# Second-order perturbation theory made rigorous with dressed annihilators: 2 electrons in 4 orbitals of trioxidane with its O1–O2–O3 angle at 180°

Trioxidane (H₂O₃, SMILES OOO, with its heavy atoms numbered from the left), with its O1–O2–O3 angle set to 180°. Bond lengths in Å: O1–O2, O2–O3 1.39. We keep 2 electrons in 4 localized RHF/def2-SVP orbitals, and freeze the other 24. Filled in the mean field: 1 = σ(O1–O2–O3). Empty: 2 = σ*(O2–O3), 3 = outer σ(O1–O2–O3), 4 = outer σ(O1–O2). Outer orbitals lie beyond the valence shells.

H = Σ h_pq E_pq + ½ Σ (pq|rs) (E_pq E_rs − δ_qr E_ps), where E_pq = a†_p↑ a_q↑ + a†_p↓ a_q↓. It is defined by these rounded integrals, in units of 5 millihartree, with h_pq = h_qp and (pq|rs) = (qp|rs) = (rs|pq). Any others are zero.
h11 = −284, h22 = −120, h33 = 125, h44 = 202, h12 = 10, h14 = 15, h23 = −15, h34 = −13
(11|11) = 118, (11|22) = 114, (11|33) = 95, (11|44) = 105, (22|22) = 151, (22|33) = 97, (22|44) = 100, (33|33) = 85, (33|44) = 86, (44|44) = 103
(12|12) = 30, (13|13) = 13, (14|14) = 12, (23|23) = 9, (24|24) = 10, (34|34) = 12
(11|12) = −10, (11|14) = −15, (11|23) = 13, (11|24) = 6, (11|34) = −6, (22|12) = 12, (22|13) = 13, (22|14) = −19, (22|23) = 14, (22|24) = 7, (22|34) = −21, (33|14) = −8, (33|23) = 8, (33|24) = 2, (33|34) = −5, (44|12) = −16, (44|14) = −13, (44|23) = 8, (44|24) = 9, (44|34) = −5
(12|13) = 8, (12|14) = 3, (12|23) = 4, (12|24) = −10, (12|34) = −6, (13|14) = −3, (13|23) = 2, (13|34) = −7, (14|23) = −2, (14|24) = −6, (14|34) = 3, (23|24) = −3, (23|34) = −2, (24|34) = −2

Proved bounds are rounded outwards, and the gaps between them come from the printed numbers. Means, estimates and other approximate numbers below are rounded one at a time, so a list of them can miss its exact total in the last digit, and one that shows as zero may just be small.

The aim is to bound the lowest energy E of 2 electrons from below. The plan, which follows Hastings, is to square operators that annihilate the ground state to first order in the repulsion. Write E12 for E_pq with p = 1 and q = 2, n1 = E11, T12 = E12 + E21, a1 = a_1↑ and |A|² = A†A.

## Normal order about the mean field

The mean-field determinant Φ = |2000⟩ has the energy −450, which is worked out below. Let i and j run over its filled orbitals and a and b over its empty ones, and count holes and excited electrons by x1 = 2 − n1, x2 = n2, x3 = n3 and x4 = n4. Then
H = −450 + F + V + V† + W,
where V = ½ Σ (ia|jb) E_ai E_bj excites two electrons:
V = 15 E21² + 8 E21E31 + 3 E21E41 + 6.5 E31² − 3 E31E41 + 6 E41²
W is the rest of the repulsion, written with operators X_pq (p ≤ q) that give zero on Φ: the de-excitations E_ia, the T_ij and T_ab, and δn_p, which is n_p less its value in Φ. It is Σ (pq|rs) X_pq† X_rs, with a factor ½ on each term in which neither X is a de-excitation. That leaves a one-electron operator F. It is the Fock operator, measured from Φ,
166 x1 + 78 x2 + 302 x3 + 400 x4 + 3 T23 + 9 T24 − 22 T34
less the self-repulsion that W gives to a single hole or excited electron, which is ½ Σ_k (ik|kj) or ½ Σ_c (ac|cb), summed over the orbitals on its own side:
F = 107 x1 − 7 x2 + 249 x3 + 337.5 x4 − 7 T23 + 2 T24 − 15.5 T34

## A trial state

H is small enough to diagonalize numerically, so we use the ground state and its energy to choose a short trial state, allowing up to seven configurations and 26 determinants in all. For an upper bound, mix these configurations, where |0↑↓0⟩ means a†_2↑ a†_3↓ acting on the vacuum, and so on:
φ1 = |2000⟩
φ2 = |0200⟩
φ3 = |0↑↓0⟩ − |0↓↑0⟩
φ4 = |0020⟩
φ5 = |0002⟩
The determinant |2000⟩ has the energy −2·284 + 118 = −450. By the Slater–Condon rules, the lower triangle of ⟨φi|H + 450|φj⟩ is
φ1: 0
φ2: 30, 361
φ3: 16, −2, 1122
φ4: 13, 9, −14, 785
φ5: 12, 10, −4, 12, 957
Take ψ = 200 φ1 − 16 φ2 − 3 φ3 − 3 φ4 − 2 φ5. Then ⟨ψ|H + 450|ψ⟩ = −121837 and ⟨ψ|ψ⟩ = 40287, so E ≤ −450 − 121837/40287 ≤ −453.02.

For comparison, second-order perturbation theory lowers the energy by Σ (ia|jb)(2 (ia|jb) − (ib|ja))/(ε_a + ε_b − ε_i − ε_j). With the diagonal of the Fock matrix as ε, and one term for each set of orbitals, that is 900/488 + 128/712 + 18/810 + 169/936 + 18/1034 + 144/1132 ≈ 2.37. It is an estimate, and not a bound in either direction.

## Dropping the rest of the repulsion

W gives zero on Φ, so dropping it costs nothing at first order. But it has to be nonnegative, and the factor ½, or the rounding of the integrals, can spoil that. Add a little of some |X|², and pay for that out of F, using |E_ia|² ≤ x_i + x_a, δn_p² ≤ 2 x_p, and T_pq² ≤ 2 x_p + 2 x_q for two filled or two empty orbitals. Where W has some to spare, it can give to F instead, because an integer q has q² ≥ ±q. We tune these amounts numerically for the best bound, together with the weights of the squares in the next section.

Since the δn add up to zero, δn4 can be eliminated, and an exact Cholesky factorization of the coefficients then shows that
W + 5.9 δn1² + 1.6 δn2² + 0.1 δn3² + 55 δn4² + 3.6|E12|² + 4 T24² + 8.9 T34² − 1.4(δn1 + δn2)² ≥ 0.
Use (δn1 + δn2)² ≥ x1 − x2. The terms after W are at most 14 x1 + 16.2 x2 + 18 x3 + 135.8 x4, which comes out of F.

## Dressing the annihilators

To first order the ground state is (1 − ½ Σ t_iajb E_ai E_bj) Φ, for some amplitudes t. To that order it is annihilated by a_a + θ_a and by a_i† + θ_i, where
θ_a = Σ t_iajb a_i E_bj (summed over i, j, b) and θ_i = −Σ t_iajb a_a† E_bj (summed over a, j, b).
Square each of these with a weight w_p, and add its partner w_p |θ_p†|², and the same for spin down. The squares contain w_p x_p, which comes out of F. Their cross terms add up to exactly V + V† if
t_iajb = (ia|jb)/(w_i + w_a + w_j + w_b).
What remains is the anticommutator w_p (θ†θ + θθ†), in which the partner has cancelled the terms with six fermion operators. To bound it, expand θ = Σ c_m m, where each m is a different product of three operators that create holes or excited electrons. Each m†m + mm† is at most 1. If m and m′ have no factor in common, m† anticommutes with m′. If they share one or two factors, their cross terms are at most ½ |c c′| or |c c′| times the number of holes and excited electrons in the spin orbitals that they don't share.

The constants add up to the second-order formula with w_a in place of ε_a and −w_i in place of ε_i, so the weights should be as large as F allows. Its coefficients of x, after paying for W, are (93, −23.2, 231, 201.7). There are as many holes as excited electrons, so a chemical potential can move any amount from one side to the other. Only the sums w_i + w_a matter, and the tightest limit is about w1 + w2 ≤ 69.8. It can be worth exceeding a limit, but then the leftover one-electron operator goes negative, and that is paid for below. To avoid that, some must also be kept back for the cross terms, and a term b T_pq between two filled or two empty orbitals needs the amounts kept back from them to have a product of about b² or more. We alternate between tuning and adjusting what is kept back for the cross terms, and stop after three adjustments. Tuning the weights numerically, together with the changes to W, gives
w1 = 33, w2 = 33, w3 = 234, w4 = 255
The second-order formula then gives 900/132 + 128/333 + 18/354 + 169/534 + 18/555 + 144/576 ≈ 7.85.
With Σ for the sum over the two spins, and rounding up,
θ1 = −(30/132) a2†E21 − (8/333) a2†E31 − (3/354) a2†E41 − (8/333) a3†E21 − (13/534) a3†E31 + (3/555) a3†E41 − (3/354) a4†E21 + (3/555) a4†E31 − (12/576) a4†E41
33 Σ (θ1†θ1 + θ1θ1†) ≤ 3.57 + 1.04 x2 + 0.74 x3 + 0.45 x4
θ2 = (30/132) a1E21 + (8/333) a1E31 + (3/354) a1E41
33 Σ (θ2†θ2 + θ2θ2†) ≤ 3.46 + 0.25 x2 + 0.19 x3 + 0.08 x4
θ3 = (8/333) a1E21 + (13/534) a1E31 − (3/555) a1E41
234 Σ (θ3†θ3 + θ3θ3†) ≤ 0.57 + 0.17 x2 + 0.17 x3 + 0.07 x4
θ4 = (3/354) a1E21 − (3/555) a1E31 + (12/576) a1E41
255 Σ (θ4†θ4 + θ4θ4†) ≤ 0.28 + 0.06 x2 + 0.05 x3 + 0.08 x4

Subtracting all this leaves the one-electron operator
60 x1 − 57.72 x2 − 4.15 x3 − 53.98 x4 − 7 T23 + 2 T24 − 15.5 T34
It is zero in Φ. Filling the lowest eigenvectors of its matrix, with their eigenvalues bounded in exact arithmetic, shows that it is never below 0. Hence
E ≥ −450 − 3.57 − 3.46 − 0.57 − 0.28 = −457.88

The lower bound is at most 4.86 below the upper bound. Evaluating each nonnegative part in ψ shows where that slack lies.

| part | slack |
| --- | --- |
| the squares of the dressed operators | 3.09 |
| their partners | 0.05 |
| the bounds on the anticommutators | 0.05 |
| the dropped W, and the bounds on the terms added to it | 1.62 |
| the leftover one-electron operator | 0.04 |
| rounding of the total and of the rows above | 0.01 |

We also tried keeping part of |E12|² back from W and dressing it too, but tuning showed that little or nothing is worth keeping, so we stay with the simpler proof. For such a try we roughly estimate each de-excitation's gain, and take up to four, in the order of their orbitals, from those whose estimates are over 8% of the largest.

## Result

So −457.88 ≤ E ≤ −453.02 is proved for this Hamiltonian. The window is 4.86 wide (about 24 millihartree), against the 3.02 by which the upper bound lies below the mean-field determinant. Diagonalizing in floating point gives E ≈ −453.11, which isn't part of the proof.

# The same method for one O–H σ bond and one O–O σ bond of the molecule CC(C)OO with its C2–O4–O5–H13 dihedral at 0°

The molecule C₃H₈O₂ (SMILES CC(C)OO, with its heavy atoms numbered from the left), turned about its O4–O5 bond so that the dihedral C2–O4–O5–H13 is 0° (from 175°). Bond lengths in Å: O4–O5 1.43; O5–H13 0.97. We keep 4 electrons in 4 localized RHF/6-31G* orbitals, and freeze the other 38. Filled in the mean field: 1 = σ(O5–H13), 2 = σ(O4–O5). Empty: 3 = σ*(O4–O5), 4 = σ*(O5–H13).

H = Σ h_pq E_pq + ½ Σ (pq|rs) (E_pq E_rs − δ_qr E_ps), where E_pq = a†_p↑ a_q↑ + a†_p↓ a_q↓. It is defined by these rounded integrals, in millihartree, with h_pq = h_qp and (pq|rs) = (qp|rs) = (rs|pq). Any others are zero.
h11 = −2892, h22 = −2604, h33 = −1837, h44 = −1578, h12 = −232, h13 = 87, h14 = −308, h23 = 284, h24 = −14, h34 = 15
(11|11) = 867, (11|22) = 522, (11|33) = 523, (11|44) = 721, (22|22) = 745, (22|33) = 704, (22|44) = 449, (33|33) = 717, (33|44) = 453, (44|44) = 684
(12|12) = 30, (13|13) = 30, (14|14) = 182, (23|23) = 223, (24|24) = 16, (34|34) = 18
(11|12) = 12, (11|13) = −16, (11|14) = 97, (11|23) = −157, (11|24) = 18, (11|34) = 5, (22|12) = 48, (22|13) = −38, (22|14) = 112, (22|23) = 2, (22|24) = −6, (33|12) = 32, (33|13) = −27, (33|14) = 125, (33|23) = 9, (33|24) = −12, (33|34) = 7, (44|12) = −3, (44|13) = −4, (44|14) = 16, (44|23) = −126, (44|24) = 16, (44|34) = 10
(12|13) = −29, (12|14) = 15, (12|23) = −6, (12|24) = 13, (12|34) = −17, (13|14) = −7, (13|23) = 2, (13|24) = −15, (13|34) = 19, (14|23) = −69, (14|24) = −17, (14|34) = 10, (23|24) = −1, (23|34) = −11, (24|34) = −15

The aim is to bound the lowest energy E of 4 electrons from below.

## Normal order about the mean field

The mean-field determinant Φ = |2200⟩ has the energy −7352, which is worked out below. Let i and j run over its filled orbitals and a and b over its empty ones, and count holes and excited electrons by x1 = 2 − n1, x2 = 2 − n2, x3 = n3 and x4 = n4. Then
H = −7352 + F + V + V† + W,
where V = ½ Σ (ia|jb) E_ai E_bj excites two electrons:
V = 15 E31² − 7 E31E41 + 2 E31E32 − 15 E31E42 + 91 E41² − 69 E41E32 − 17 E41E42 + 111.5 E32² − E32E42 + 8 E42²
W is the rest of the repulsion, written with operators X_pq (p ≤ q) that give zero on Φ: the de-excitations E_ia, the T_ij and T_ab, and δn_p, which is n_p less its value in Φ. That leaves a one-electron operator F. It is the Fock operator, measured from Φ,
1011 x1 + 845 x2 + 364 x3 + 564 x4 − 172 T12 + T13 + T23 + T24 + 33 T34
less the self-repulsion that W gives to a single hole or excited electron, which is ½ Σ_k (ik|kj) or ½ Σ_c (ac|cb), summed over the orbitals on its own side:
F = 562.5 x1 + 457.5 x2 − 3.5 x3 + 213 x4 − 142 T12 + T13 + T23 + T24 + 24.5 T34

## A trial state

H is small enough to diagonalize numerically, so we use the ground state and its energy to choose a short trial state, allowing up to seven configurations and 26 determinants in all. For an upper bound, mix these configurations, where |↑↓02⟩ means a†_1↑ a†_2↓ a†_4↑ a†_4↓ acting on the vacuum, and so on:
φ1 = |2200⟩
φ2 = |2020⟩
φ3 = |0202⟩
φ4 = |↑↑↓↓⟩ − 2|↑↓↑↓⟩ + |↑↓↓↑⟩ + |↓↑↑↓⟩ − 2|↓↑↓↑⟩ + |↓↓↑↑⟩
φ5 = |↑↓02⟩ − |↓↑02⟩
φ6 = |0022⟩
φ7 = |↑↓20⟩ − |↓↑20⟩
The determinant |2200⟩ has the energy −2·2892 − 2·2604 + 867 + 745 + 4·522 − 2·30 = −7352. By the Slater–Condon rules, the lower triangle of ⟨φi|H + 7352|φj⟩ is
φ1: 0
φ2: 223, 1510
φ3: 182, 0, 2181
φ4: −414, −312, −312, 23922
φ5: 34, 0, −346, −222, 4156
φ6: 0, 182, 223, −414, 4, 3699
φ7: −4, −316, 0, −168, 36, −34, 3304
Take ψ = 200 φ1 − 29 φ2 − 17 φ3 + 3 φ4 − 3 φ5 + 3 φ6 − 2 φ7. Then ⟨ψ|H + 7352|ψ⟩ = −2200294 and ⟨ψ|ψ⟩ = 41273, so E ≤ −7352 − 2200294/41273 ≤ −7405.3.

For comparison, second-order perturbation theory lowers the energy by Σ (ia|jb)(2 (ia|jb) − (ib|ja))/(ε_a + ε_b − ε_i − ε_j). With the diagonal of the Fock matrix as ε, and one term for each set of orbitals, that is 900/2750 + 98/2950 + 8/2584 + 15804/2784 + 33124/3150 + 578/2984 + 49729/2418 + 2/2618 + 256/2818 ≈ 37.4.

## Dropping the rest of the repulsion

W gives zero on Φ, so dropping it costs nothing at first order. But it has to be nonnegative, and the factor ½, or the rounding of the integrals, can spoil that. Here T12² has the coefficient 15, |E13|² has 30 and each of their cross terms −29, whose square is more than the product. Add a little of some |X|², and pay for that out of F, using |E_ia|² ≤ x_i + x_a, δn_p² ≤ 2 x_p, and T_pq² ≤ 2 x_p + 2 x_q for two filled or two empty orbitals. Where W has some to spare, it can give to F instead, because an integer q has q² ≥ ±q.

Since the δn add up to zero, δn4 can be eliminated, and an exact Cholesky factorization of the coefficients then shows that
W + 26 δn4² + 11 T12² + 21|E13|² + 12|E24|² + 6 T34² − 17 δn1² − 15 δn2² ≥ 0.
The terms after W are at most 26 x1 + 19 x2 + 33 x3 + 76 x4, which comes out of F.

## Dressing the annihilators

The constants add up to the second-order formula with w_a in place of ε_a and −w_i in place of ε_i, so the weights should be as large as F allows. Its coefficients of x, after paying for W, are (536.5, 438.5, −36.5, 137). Only the sums w_i + w_a matter, and the tightest limit is about w2 + w3 ≤ 402. It can be worth exceeding a limit, but then the leftover one-electron operator goes negative, and that is paid for below. Tuning the weights numerically, together with the changes to W, gives
w1 = 80, w2 = 124, w3 = 80, w4 = 227
The second-order formula then gives 900/320 + 98/467 + 8/364 + 15804/511 + 33124/614 + 578/658 + 49729/408 + 2/555 + 256/702 ≈ 211.1.
With Σ for the sum over the two spins, and rounding up,
θ1 = −(30/320) a3†E31 + (7/467) a3†E41 − (2/364) a3†E32 + (15/511) a3†E42 + (7/467) a4†E31 − (182/614) a4†E41 + (69/511) a4†E32 + (17/658) a4†E42
80 Σ (θ1†θ1 + θ1θ1†) ≤ 20.5 + 5.3 x1 + 6.9 x2 + 9.6 x3 + 8.7 x4
θ2 = −(2/364) a3†E31 + (69/511) a3†E41 − (223/408) a3†E32 + (1/555) a3†E42 + (15/511) a4†E31 + (17/658) a4†E41 + (1/555) a4†E32 − (16/702) a4†E42
124 Σ (θ2†θ2 + θ2θ2†) ≤ 81.9 + 12.7 x1 + 10.1 x2 + 13.2 x3 + 14.5 x4
θ3 = (30/320) a1E31 − (7/467) a1E41 + (2/364) a1E32 − (15/511) a1E42 + (2/364) a2E31 − (69/511) a2E41 + (223/408) a2E32 − (1/555) a2E42
80 Σ (θ3†θ3 + θ3θ3†) ≤ 54.1 + 13.4 x1 + 12.5 x2 + 7.3 x3 + 8.8 x4
θ4 = −(7/467) a1E31 + (182/614) a1E41 − (69/511) a1E32 − (17/658) a1E42 − (15/511) a2E31 − (17/658) a2E41 − (1/555) a2E32 + (16/702) a2E42
227 Σ (θ4†θ4 + θ4θ4†) ≤ 54.6 + 18.4 x1 + 21 x2 + 16.9 x3 + 12.5 x4

Subtracting all this leaves the one-electron operator
406.7 x1 + 264 x2 − 163.5 x3 − 134.5 x4 − 142 T12 + T13 + T23 + T24 + 24.5 T34
It is zero in Φ. Filling the lowest eigenvectors of its matrix, with their eigenvalues bounded in exact arithmetic, shows that it is never below −2.2. Hence
E ≥ −7352 − 20.5 − 81.9 − 54.1 − 54.6 − 2.2 = −7565.3

The lower bound is at most 160.0 below the upper bound.

| part | slack |
| --- | --- |
| the squares of the dressed operators | 114.5 |
| their partners | 3.6 |
| the bounds on the anticommutators | 6.5 |
| the dropped W, and the bounds on the terms added to it | 25.4 |
| the leftover one-electron operator | 10.1 |
| rounding of the total and of the rows above | −0.1 |

## Dressing the de-excitations too

The squares would vanish on the ground state, to first order, if their amplitudes were right. But moving the pair from 2 to 3 has t ≈ 0.55, against 0.15 in ψ, because its denominator is too small. The dropped W contains (ia|ia) |E_ia|², which repels the state in which both electrons have moved from i to a. So keep a part k |E_ia|² back from W, and dress it as well. Between the occupations (2, 0) and (0, 2) of i and a, |E_ia|² + t (E_ai² + E_ia²) + 2t² is at least the square 2 (t, 1)ᵀ(t, 1), and elsewhere it is nonnegative. That adds 2k to the denominator D = 2 w_i + 2 w_a of this one amplitude. If all of K = (ia|ia) could be kept, the gain would be K²/D − K²/(D + 2K).

| i → a | K | D | estimated gain |
| --- | --- | --- | --- |
| 1 → 3 | 30 | 320 | 0.4 |
| 1 → 4 | 182 | 614 | 20.1 |
| 2 → 3 | 223 | 408 | 63.7 |
| 2 → 4 | 16 | 702 | 0.0 |

But the more is kept, the more it costs to keep the rest of W nonnegative. In this step we consider only the de-excitations whose estimated gains are over 8% of the largest, and at most the first four of those. Try it for 1 → 4 and 2 → 3. Tuning everything again keeps little or nothing for 1 → 4, so leave that one out and tune once more. That gives k = 46 for 2 → 3.

Since the δn add up to zero, δn4 can be eliminated, and an exact Cholesky factorization of the coefficients then shows that
W − 46|E23|² + 10 δn3² + 36 δn4² + 11 T12² + 22|E13|² + 14|E24|² + 6 T34² − 30 δn1² − 25 δn2² ≥ 0.
Apart from those kept back, the terms after W are at most 14 x1 + 11 x2 + 54 x3 + 98 x4, which comes out of F.

The weights from the same tuning are
w1 = 88, w2 = 102, w3 = 88, w4 = 239
for which the second-order formula gives 900/352 + 98/503 + 8/366 + 15804/517 + 33124/654 + 578/668 + 49729/472 + 2/531 + 256/682 ≈ 190.6.
With the new denominators in the θ,
88 Σ (θ1†θ1 + θ1θ1†) ≤ 20.3 + 5.3 x1 + 7.1 x2 + 9.6 x3 + 8.7 x4
102 Σ (θ2†θ2 + θ2θ2†) ≤ 51.9 + 9.2 x1 + 7.2 x2 + 9.5 x3 + 10.7 x4
88 Σ (θ3†θ3 + θ3θ3†) ≤ 45.9 + 12.6 x1 + 11.6 x2 + 6.9 x3 + 8.6 x4
239 Σ (θ4†θ4 + θ4θ4†) ≤ 52.2 + 18.3 x1 + 20.9 x2 + 16.8 x3 + 12.3 x4
46 (|E23|² + (223/472)(E32² + E23²)) ≥ −20.6

Subtracting all this leaves the one-electron operator
415.1 x1 + 297.7 x2 − 188.3 x3 − 164.3 x4 − 142 T12 + T13 + T23 + T24 + 24.5 T34
It is zero in Φ. Filling the lowest eigenvectors of its matrix, with their eigenvalues bounded in exact arithmetic, shows that it is never below −1.8. Hence
E ≥ −7352 − 20.3 − 51.9 − 45.9 − 52.2 − 20.6 − 1.8 = −7544.7

The lower bound is at most 139.4 below the upper bound.

| part | slack |
| --- | --- |
| the squares of the dressed operators | 86.4 |
| their partners | 2.7 |
| the bounds on the anticommutators | 6.2 |
| the dressed E23 | 10.4 |
| the dropped W, and the bounds on the terms added to it | 24.0 |
| the leftover one-electron operator | 9.7 |

## Result

So −7544.7 ≤ E ≤ −7405.3 is proved for this Hamiltonian. The window is 139.4 millihartree wide, against the 53.3 by which the upper bound lies below the mean-field determinant. Diagonalizing in floating point gives E ≈ −7406.0, which isn't part of the proof.